A sum of squares for spinless fermions on a hexagon

The c are fermion operators, and n = c†c. There are N particles. Enclose the lowest eigenvalue E₀ of
  (a) H = −n₁n₂ − n₁n₆ − n₂n₃ − n₃n₄ − n₄n₅ − n₅n₆ − (c†₁c₂ + c†₁c₆ + c†₂c₃ + c†₃c₄ + c†₄c₅ + c†₅c₆ + h.c.); N = 3
  (b) H = n₁n₂ + n₁n₆ + n₂n₃ + n₃n₄ + n₄n₅ + n₅n₆ − (2c†₁c₂ + 2c†₁c₆ + 2c†₂c₃ + 2c†₃c₄ + 2c†₄c₅ + 2c†₅c₆ + h.c.); N = 3

Bounds are rounded outwards (lower ones down, upper ones up). Unless stated otherwise, percentages come from the rounded numbers as printed.

(a) The aim is to write the energy as a constant plus squares A†A, whose means cannot be negative. H is unchanged by complex conjugation and the site permutations (1 2 3 4 5 6) and (1 3)(4 6). Average the ground state over the group that these generate, and write ≃ between operators that then have equal means. Then H ≃ −12c†₁c₂ − 6n₁n₂. Take
  A₁ = n₁ − n₂ − n₃ − 7n₅ + 8n₆ + 8c†₅c₆ − 8c†₆c₅ + n₁n₂ + 2n₂n₃ − 3n₄n₅
    A₁†A₁ = n₁ + n₂ + n₃ + 113n₅ + 128n₆ − n₁n₂ − 2n₁n₃ − 14n₁n₅ + 16n₁n₆ − 2n₂n₃ + 14n₂n₅ − 16n₂n₆ + 14n₃n₅ − 16n₃n₆ + 51n₄n₅ − 240n₅n₆ + 6n₁n₂n₃ − 14n₁n₂n₅ + 16n₁n₂n₆ − 6n₁n₄n₅ − 28n₂n₃n₅ + 32n₂n₃n₆ + 6n₂n₄n₅ + 6n₃n₄n₅ − 48n₄n₅n₆ − 6n₁n₂n₄n₅ − 12n₂n₃n₄n₅ − (120c†₅c₆ + 24n₄c†₅c₆ + h.c.) ≃ 244n₁ − 240c†₁c₂ − 176n₁n₂ − 18n₁n₃ − 2n₁n₄ − 48n₁c†₂c₃ − 20n₁n₂n₃ − 10n₁n₂n₄ − 12n₁n₂n₃n₄ − 6n₁n₂n₄n₅
  A₂ = 4c†₁c†₂ − 3c†₂c†₆ (a Q condition, as squares of pairs c†c† are called)
    A₂†A₂ = 25 − 16n₁ − 25n₂ − 9n₆ + 16n₁n₂ + 9n₂n₆ − (12c†₁c₆ − 12n₂c†₁c₆ + h.c.) ≃ 25 − 50n₁ − 24c†₁c₂ + 16n₁n₂ + 9n₁n₃ + 24n₁c†₂c₃
  (Σn − 3) ≃ −3 + 6n₁, whose mean is 0
Let W = A₁†A₁ + 2A₂†A₂ − 24(Σn − 3), and compare it with the energy term by term:
operator | coefficient in W | in 24H
c†₁c₂ | −240 + 2·(−24) = −288 | −288
n₁n₂ | −176 + 2·16 = −144 | −144
n₁ | 244 + 2·(−50) − 24·6 = 0 | 0
n₁n₃ | −18 + 2·9 = 0 | 0
n₁n₂n₃ | −20 | 0
n₁n₂n₄ | −10 | 0
n₁n₄ | −2 | 0
n₁c†₂c₃ | −48 + 2·24 = 0 | 0
n₁n₂n₄n₅ | −6 | 0
n₁n₂n₃n₄ | −12 | 0
1 | 2·25 − 24·(−3) = 122 | 0
So 24H ≃ W − 122 + 2n₁n₄ + 20n₁n₂n₃ + 10n₁n₂n₄ + 12n₁n₂n₃n₄ + 6n₁n₂n₄n₅. As ⟨W⟩ ≥ 0 and products of n's have means in [0, 1] and the other terms in [−½, ½], E₀ ≥ −61/12 ≥ −5.0834.

For an upper bound, fill the orthogonal orbitals (0, 1, 1, 0, −1, −1), (1, 1, 1, 1, 1, 1) and (2, 1, −1, −2, −1, 1). Then γᵢⱼ = ⟨c†ᵢcⱼ⟩ is the sum of vᵢvⱼ/|v|² over the orbitals v, so γ₁₁ = γ₂₂ = γ₃₃ = γ₄₄ = γ₅₅ = γ₆₆ = 1/2, γ₁₂ = γ₁₆ = γ₂₃ = γ₃₄ = γ₄₅ = γ₅₆ = 1/3. By Wick's theorem, ⟨nᵢnⱼ⟩ = γᵢᵢγⱼⱼ − γᵢⱼ², so ⟨n₁n₂⟩ = ⟨n₁n₆⟩ = ⟨n₂n₃⟩ = ⟨n₃n₄⟩ = ⟨n₄n₅⟩ = ⟨n₅n₆⟩ = 5/36. This gives −12·(1/3) = −4 from the hopping and −6·(5/36) = −5/6 from the interaction. So ⟨H⟩ = −29/6 ≤ −4.8333.

Hence −5.0834 ≤ E₀ ≤ −4.8333, a gap of 6.3% of the energy that the trial state gains by hopping (4). Numerically (uncertified) E₀ ≈ −4.9095, so the lower bound has 70% of the slack. Of the unrounded lower bound's slack in the ground state, in shares rounded to add up, the squares in turn hold 28%, 35%, and the leftover terms 37%.

(b) Average as before. Then H ≃ −24c†₁c₂ + 6n₁n₂. Take
  A₁ = c₁ − 3c₂ + 4c₃ − 2c₄ − 2n₁c₂ − n₆c₁
    A₁†A₁ = n₁ + 9n₂ + 16n₃ + 4n₄ + 16n₁n₂ − n₁n₆ − (3c†₁c₂ − 4c†₁c₃ + 2c†₁c₄ + 12c†₂c₃ − 6c†₂c₄ + 8c†₃c₄ + 8n₁c†₂c₃ − 4n₁c†₂c₄ − 3n₆c†₁c₂ + 4n₆c†₁c₃ − 2n₆c†₁c₄ + h.c.) ≃ 30n₁ − 46c†₁c₂ + 20c†₁c₃ − 4c†₁c₄ + 15n₁n₂ − 10n₁c†₂c₃ + 4n₂c†₁c₄
  A₂ = c†₂ − 13c†₄ − 12c†₅ − 6c†₆ − 2n₂c†₃ + 4n₃c†₄
    A₂†A₂ = 350 + 3n₂ − 88n₃ − 169n₄ − 144n₅ − 36n₆ − 4n₂n₃ + 88n₃n₄ + (2c†₂c₃ + 13c†₂c₄ + 12c†₂c₅ + 6c†₂c₆ − 156c†₄c₅ − 78c†₄c₆ − 72c†₅c₆ − 18n₂c†₃c₄ − 24n₂c†₃c₅ − 12n₂c†₃c₆ − 4n₃c†₂c₄ + 48n₃c†₄c₅ + 24n₃c†₄c₆ + h.c.) ≃ 350 − 434n₁ − 452c†₁c₂ − 118c†₁c₃ + 24c†₁c₄ + 84n₁n₂ + 60n₁c†₂c₃ − 8n₂c†₁c₃ − 24n₂c†₁c₄
  (Σn − 3) ≃ −3 + 6n₁, whose mean is 0
Let W = 6A₁†A₁ + A₂†A₂ + 42(Σn − 3):
operator | in W | in 30H
c†₁c₂ | 6·(−46) − 452 = −728 | −720
n₁n₂ | 6·15 + 84 = 174 | 180
n₁ | 6·30 − 434 + 42·6 = −2 | 0
c†₁c₃ | 6·20 − 118 = 2 | 0
n₁c†₂c₃ | 6·(−10) + 60 = 0 | 0
c†₁c₄ | 6·(−4) + 24 = 0 | 0
n₂c†₁c₄ | 6·4 − 24 = 0 | 0
n₂c†₁c₃ | −8 | 0
1 | 350 + 42·(−3) = 224 | 0
So 30H ≃ W − 224 + 2n₁ + 8c†₁c₂ − 2c†₁c₃ + 6n₁n₂ + 8n₂c†₁c₃. Thus E₀ ≥ (−224 − 4 − 1 − 4)/30 = −233/30 ≥ −7.7667.

For an upper bound, fill the orthogonal orbitals (−2, −1, 1, 2, 1, −1), (0, 1, 1, 0, −1, −1) and (1, 1, 1, 1, 1, 1). Then γ₁₁ = γ₂₂ = γ₃₃ = γ₄₄ = γ₅₅ = γ₆₆ = 1/2, γ₁₂ = γ₁₆ = γ₂₃ = γ₃₄ = γ₄₅ = γ₅₆ = 1/3. By Wick's theorem, ⟨n₁n₂⟩ = ⟨n₁n₆⟩ = ⟨n₂n₃⟩ = ⟨n₃n₄⟩ = ⟨n₄n₅⟩ = ⟨n₅n₆⟩ = 5/36. This gives −24·(1/3) = −8 from the hopping and 6·(5/36) = 5/6 from the interaction. So ⟨H⟩ = −43/6 ≤ −7.1666.

Hence −7.7667 ≤ E₀ ≤ −7.1666, a gap of 7.5% of the energy that the trial state gains by hopping (8). Numerically E₀ ≈ −7.2019, so the lower bound has 94% of the slack. The squares hold 11%, 15%, and the leftover terms 74%.